The one-dimensional exponential model of H₅⁺

Four electrons on a continuous line repel by w(r) = exp(−r/2), in atomic units. Fixed nuclei of charges 1, 1, 1, 1 and 1 at x = −4, −2, 0, 2 and 4 attract each with v(x) = −exp(−|x + 4|/2) − exp(−|x + 2|/2) − exp(−|x|/2) − exp(−|x − 2|/2) − exp(−|x − 4|/2). E is the lowest singlet, and E′ the lowest triplet. Nuclear repulsion is not included.

Bounds, including those on v, orbital energies and Onsager's cost, are rounded outwards (lower ones down, upper ones up). Gaps and the percentage recovered come from the printed numbers.

Cutting the line at ±12 with Neumann conditions can only lower E, and v ≥ −0.029 outside. With one, two, three or four electrons out there, their repulsion dropped and the rest bounded as below, the energy is at least −4.073 − 0.029 = −4.102, −3.092 − 2 × 0.029 = −3.150, −1.738 − 3 × 0.029 = −1.825 or −4 × 0.029 = −0.116. So a lower bound for |x| < 12 holds on the whole line, up to −4.102.

At the nuclei, v(0) = −exp(−2) − exp(−1) − 1 − exp(−1) − exp(−2) = −2.006, v(2) = −exp(−3) − exp(−2) − exp(−1) − 1 − exp(−1) = −1.921 and v(4) = −exp(−4) − exp(−3) − exp(−2) − exp(−1) − 1 = −1.571. Inside the cuts, orbitals 1 to 6 have energies of at least −1.738, −1.512, −1.262, −0.989, −0.728, −0.416. Dropping w gives E ≥ −2 × 1.738 − 2 × 1.512 = −6.500.

Onsager: w is positive definite, so the four electrons with countercharges 0.6, 0.8, 0.7, 0.8 and 0.6 at −4, −2, 0, 2 and 4 have energy ≥ 0, self-terms included. In place of their repulsion, v becomes −0.4 exp(−|x + 4|/2) − 0.2 exp(−|x + 2|/2) − 0.3 exp(−|x|/2) − 0.2 exp(−|x − 2|/2) − 0.4 exp(−|x − 4|/2), at a cost of ½(4 + 0.6² + 0.8² + 0.7² + 0.8² + 0.6²)w(0) + 2.08w(2) + 1.48w(4) + 0.96w(6) + 0.36w(8) ≤ 4.265. The new levels inside the cuts give E ≥ −2 × 0.454 − 2 × 0.355 − 4.265 = −5.883, recovering 35% of w's effect (about 1.75).

A preliminary trial state gives E ≤ −4.75. Bazley's inequality w ≥ P[P(w + c)⁻¹P]⁻¹P − c holds for any projection P and shift c > 0. If P keeps the orbital products with energy under the cutoff −4.75 + 6c, all others stay at or above −4.75, and a finite matrix gives the bound. Projected singly, the pairs in the orbitals (1,1,2,2), even or odd under exchange, would trade means for harmonic means:
pair | number | ⟨w⟩ | 1/⟨1/(w + 0.02)⟩ − 0.02
(1,1) even | 1 | 0.508 | 0.354
(1,2) odd | 3 | 0.379 − 0.143 ≈ 0.236 | 0.159
(1,2) even | 1 | 0.379 + 0.143 ≈ 0.522 | 0.375
(2,2) even | 1 | 0.377 | 0.160
First order is about −6.500 + 0.508 + 3 × 0.236 + 0.522 + 0.377 ≈ −4.385. The cutoff −4.63 keeps 62 singlets and gives −4.780. The best trial state's main configurations in the first eight orbitals have these uncertified weights.
orbitals | energy | in that matrix's lowest state | in the best trial state
(1,1,2,2) | −2 × 1.738 − 2 × 1.512 = −6.500 | 0.5117 | 0.5044
(1,1,2,4) | −2 × 1.738 − 1.512 − 0.989 = −5.977 | 0.1903 | 0.1938
(1,2,2,3) | −1.738 − 2 × 1.512 − 1.262 = −6.024 | 0.1832 | 0.1751
(1,1,3,3) | −2 × 1.738 − 2 × 1.262 = −6.000 | 0.0345 | 0.0373
(1,2,3,4) | −1.738 − 1.512 − 1.262 − 0.989 = −5.501 | 0.0181 | 0.0173
(1,2,2,5) | −1.738 − 2 × 1.512 − 0.728 = −5.490 | 0.0153 | 0.0157
(1,1,2,6) | −2 × 1.738 − 1.512 − 0.416 = −5.404 | 0.0105 | 0.0116
all others | – | 0.0364 | 0.0448

Rayleigh–Ritz with walls at ±12 gives upper bounds, and gaps are relative to w's effect, 1.75.
c | cutoff | Neumann states | lower | upper | gap | time
0.02 | −4.63 | 62 | −4.780 | −4.749 | 1.8% | 50 ms
0.15 | −3.85 | 196 | −4.7615 | −4.7534 | 0.46% | 90 ms
0.3 | −2.95 | 570 | −4.7584 | −4.7545 | 0.22% | 0.22 s
At the fixed cutoff −3.85, c = 0.0075 gives −4.7658, c = 0.075 gives −4.7629, c = 0.15 gives −4.7615 and c = 0.165 gives only the omitted states' −3.85 − 6 × 0.165 = −4.84. Altogether −4.7584 ≤ E ≤ −4.7545.

The same method encloses the other state.
state | bound without w (inside the cuts) | main orbitals and weight | lower | upper | minus E
lowest triplet | −6.250 | (1,1,2,3), 59% | −4.6521 | −4.6486 | [0.1024, 0.1098]

Moving the five nuclei gives:
spacings | nuclear repulsion | that plus E | E′ − E
1, 1, 1, 1 | 4w(1) + 3w(2) + 2w(3) + w(4) = 4.1114 | [−2.4988, −2.4944] | [0.3017, 0.3138]
1.5, 1.5, 1.5, 1.5 | 4w(1.5) + 3w(3) + 2w(4.5) + w(6) = 2.8194 | [−2.7451, −2.7393] | [0.1809, 0.1918]
2, 2, 2, 2 | 4w(2) + 3w(4) + 2w(6) + w(8) = 1.99541 | [−2.7630, −2.7590] | [0.1024, 0.1098]
2.5, 2.5, 2.5, 2.5 | 4w(2.5) + 3w(5) + 2w(7.5) + w(10) = 1.4460 | [−2.7118, −2.7079] | [0.0547, 0.0622]
3.5, 3.5, 3.5, 3.5 | 4w(3.5) + 3w(7) + 2w(10.5) + w(14) = 0.7971 | [−2.5726, −2.5709] | [0.0144, 0.0180]
So along this path the total has a local minimum between (1.5, 1.5, 1.5, 1.5) and (2.5, 2.5, 2.5, 2.5).